Eleven neutrons in the 0i13/2 shell with a delta force: bounds on the lowest I = 9/2 level

Eleven neutrons occupy one j = 13/2 orbit, a finite basis of 14 states, as in the simplest model of ¹⁹³Pb on a ¹⁸²Pb core. In MeV,
H = −2 n₀ − 0.49 n₂ − 0.27 n₄ − 0.17 n₆ − 0.12 n₈ − 0.08 n₁₀ − 0.05 n₁₂,
where n_J counts the pairs of angular momentum J = 0, 2, …, 12. The pair energies are those of an attractive contact force, scaled and rounded. Bound E, the lowest of the two levels with total spin I = 9/2.

Bounds are rounded outwards (lower ones down, upper ones up), and the certificate's collected terms down. Gaps and percentages come from the printed numbers.

⟨H⟩ depends only on the mean n_J ≥ 0, so minimizing it under any conditions that every state obeys bounds E from below. There are 11·10/2 = 55 pairs, so E ≥ 55·(−2) = −110. Written as a sum over pairs, I² fixes X = 6 n₂ + 20 n₄ + 42 n₆ + 72 n₈ + 110 n₁₀ + 156 n₁₂ at I(I + 1) + 11·9·j(j + 1) = 99/4 + 19305/4 = 4851. These sum rules give −49.363, at n₀ ≈ 23.90 and n₁₂ ≈ 31.10.

The square of the rank-k multipole operator (k = 2, …, 13) can't be negative. Recoupled into pairs, it is G_k = 11 + 2 Σ R_k(J) n_J ≥ 0, with R_k(J) = −14{13/2 13/2 J; 13/2 13/2 k} (a 6j symbol). The three holes form pairs too. In a channel of w = 2J + 1 states, reordering the operators counts h_J = n_J + w(1 − 2·11/14) ≥ 0 of them, so n₀ ≥ 4/7, n₂ ≥ 20/7, n₄ ≥ 36/7, n₆ ≥ 52/7, n₈ ≥ 68/7, n₁₀ ≥ 12 and n₁₂ ≥ 100/7. With v particles unpaired (the seniority), the quasi-spin Casimir gives n₀ = (11 − v)(5 − v)/28. Only v = 3 occurs here, so n₀ = 4/7.

Of these 20 inequalities the minimum violates twelve. Each step imposes the violated one that raises the bound most. Only the closest runners-up are named, and bounds come from the unrounded minima.
1. Imposing n₀ ≤ 4/7 gives E ≥ −14.542, at n₀ = 4/7, n₂ ≈ 24.27 and n₁₂ ≈ 30.16. In its place, G₁₃ (which was −37) would give −15.616, G₃ (which was −59) would give −21.732 and G₇ (which was −44) would give −26.189.
2. G₁₃ ≈ 11 − 2 n₀ − 1.3 n₂ − 0.4673 n₄ − 0.0885 n₆ − 0.008 n₈ − 0.0003 n₁₀ − 3×10⁻⁶ n₁₂ is −21.7 there. Imposing G₁₃ ≥ 0 gives E ≥ −9.372, at n₀ = 4/7, n₂ ≈ 5.94, n₆ ≈ 24.11 and n₁₂ ≈ 24.38. In its place, G₃ (which was −43) would give −10.132, G₅ (which was −25) would give −12.613 and n₈ ≥ 68/7 would give −12.828.
3. Imposing n₁₀ ≥ 12 gives E ≥ −9.252, at n₀ = 4/7, n₂ ≈ 6.30, n₆ ≈ 18.80, n₁₀ = 12 and n₁₂ ≈ 17.33. In its place, G₅ (which was −11) would give −9.268.
4. G₈ = 11 + (41990 n₀ − 17119 n₂ + 7885 n₄ − 3489 n₆ + 4401 n₈ − 14675 n₁₀ − 1703 n₁₂)/20995 is −5.91 there. Imposing G₈ ≥ 0 gives E ≥ −9.178, at n₀ = 4/7, n₂ ≈ 3.89, n₄ ≈ 7.90, n₆ ≈ 12.55, n₁₀ = 12 and n₁₂ ≈ 18.09. In its place, n₄ ≥ 36/7 would give −9.204.
5. G₃ = 11 − (48620 n₀ + 31603 n₂ + 2105 n₄ − 19994 n₆ − 16654 n₈ + 10725 n₁₀ + 17303 n₁₂)/24310 is −3.73 there. Imposing G₃ ≥ 0 gives E ≥ −9.170, at n₀ = 4/7, n₂ ≈ 6.01, n₄ ≈ 2.82, n₆ ≈ 7.15, n₈ ≈ 11.76, n₁₀ = 12 and n₁₂ ≈ 14.69. In its place, n₈ ≥ 68/7 would give −9.171.
6. G₁₀ = 11 + (50388 n₀ − 24225 n₂ + 14877 n₄ − 2910 n₆ − 17610 n₈ − 3607 n₁₀ − 117 n₁₂)/25194 is −2.8 there. Imposing G₁₀ ≥ 0 gives E ≥ −9.094, at n₀ = 4/7, n₂ ≈ 5.33, n₄ ≈ 3.71, n₆ ≈ 8.91, n₈ ≈ 9.15, n₁₀ = 12 and n₁₂ ≈ 15.33. In its place, G₅ (which was −2.1) would give −9.103.
7. Imposing n₄ ≥ 36/7 gives E ≥ −9.041, at n₀ = 4/7, n₂ ≈ 4.90, n₄ = 36/7, n₆ ≈ 6.10, n₈ ≈ 11.42, n₁₀ = 12 and n₁₂ ≈ 14.88. In its place, n₈ ≥ 68/7 would give −9.081.
8. Imposing n₆ ≥ 52/7 gives E ≥ −9.025, at n₀ = 4/7, n₂ ≈ 4.74, n₄ = 36/7, n₆ = 52/7, n₈ ≈ 9.89, n₁₀ = 12 and n₁₂ ≈ 15.23.
Now all 20 hold, and G₁₃, G₈ and G₁₀ are no longer tight. For a certificate, subtract the conditions with rounded multipliers, collect terms, and give all 55 pairs the lowest coefficient:
H ≥ H − 1.4233 (4/7 − n₀) − 0.058849 h₁₀ − 0.10219 G₃ − 0.060549 h₄ − 0.011938 h₆ − 0.0025326 (X − 4851)
≥ 11.45450 − 0.37232 n₀ − 0.37235 n₂ − 0.37236 n₄ − 0.37236 n₆ − 0.37236 n₈ − 0.37236 n₁₀ − 0.37236 n₁₂
≥ 11.45450 − 55·0.37236 ≥ −9.026. The unrounded certificate, which isn't printed, proves the stronger −9.025.
Leaving out one group at a time, the linear program falls to −10.912 without seniority, to −9.137 without the hole pairs and to −9.056 without the odd-rank G_k, and can spare the even-rank G_k.

Trial states in this sector bound E from above. One of greatest G₂, with n_J ≈ 0.57, 3.76, 5.17, 8.13, 10.11, 12.97, 14.29, gives E ≤ −8.727. The best I = 9/2 vector in 18 determinants (20 ms), with n_J ≈ 0.57, 3.80, 5.21, 7.79, 10.50, 12.84, 14.29, gives E ≤ −8.739. The best vector's excess of 0.287 MeV over −9.026 comes from the certificate's terms (multiplier times value in the unrounded state), led by 0.10219·2.23 for G₃ (79%) and 0.058849·0.839 for h₁₀ (17%).

For O of the form a†a†a† (T1) or a†a†a (T2), the three-body terms of O†O + OO† ≥ 0 cancel, which leaves 34 matrix conditions on the n_J, of size ≤ 7. Step 8 violates nine, above all T2 at rank 7/2. That one implies −92 n₀ − 98 n₂ + 118 n₄ + 66 n₆ − 20 n₈ + 36 n₁₀ − 56 n₁₂ ≥ 0, where step 8 has −39, and this cut alone gives −9.012. With all 34, a minimum (uncertified) has n_J ≈ 0.57, 4.40, 5.37, 7.74, 9.71, 12.00, 15.21.
conditions | E ≥ | gap | time
sum rules | −49.363 | 2083% | <1 ms
linear program | −9.025 | 15% | 2 ms
+ T1 | −9.025 | 15% | 10 ms
+ T2 | −8.949 | 11% | 40 ms
Gaps to the upper bound are shares of the 1.95 MeV spread of the pair energies. So −8.949 ≤ E ≤ −8.739 MeV, with the lower bound from the T2 row, whose own certificate isn't printed.

Adding ⟨H⟩ ≤ −8.73 and extremizing each n_J encloses its mean in the true lowest state.
J | linear program | + T1, T2
0 | 0.57 to 0.58 | 0.57 to 0.58
2 | 3.18 to 4.74 | 3.18 to 4.44
4 | 5.14 to 6.97 | 5.14 to 6.97
6 | 7.42 to 8.95 | 7.42 to 8.95
8 | 9.71 to 11.56 | 9.71 to 11.42
10 | 12.00 to 13.48 | 12.00 to 13.44
12 | 14.28 to 15.29 | 14.28 to 15.25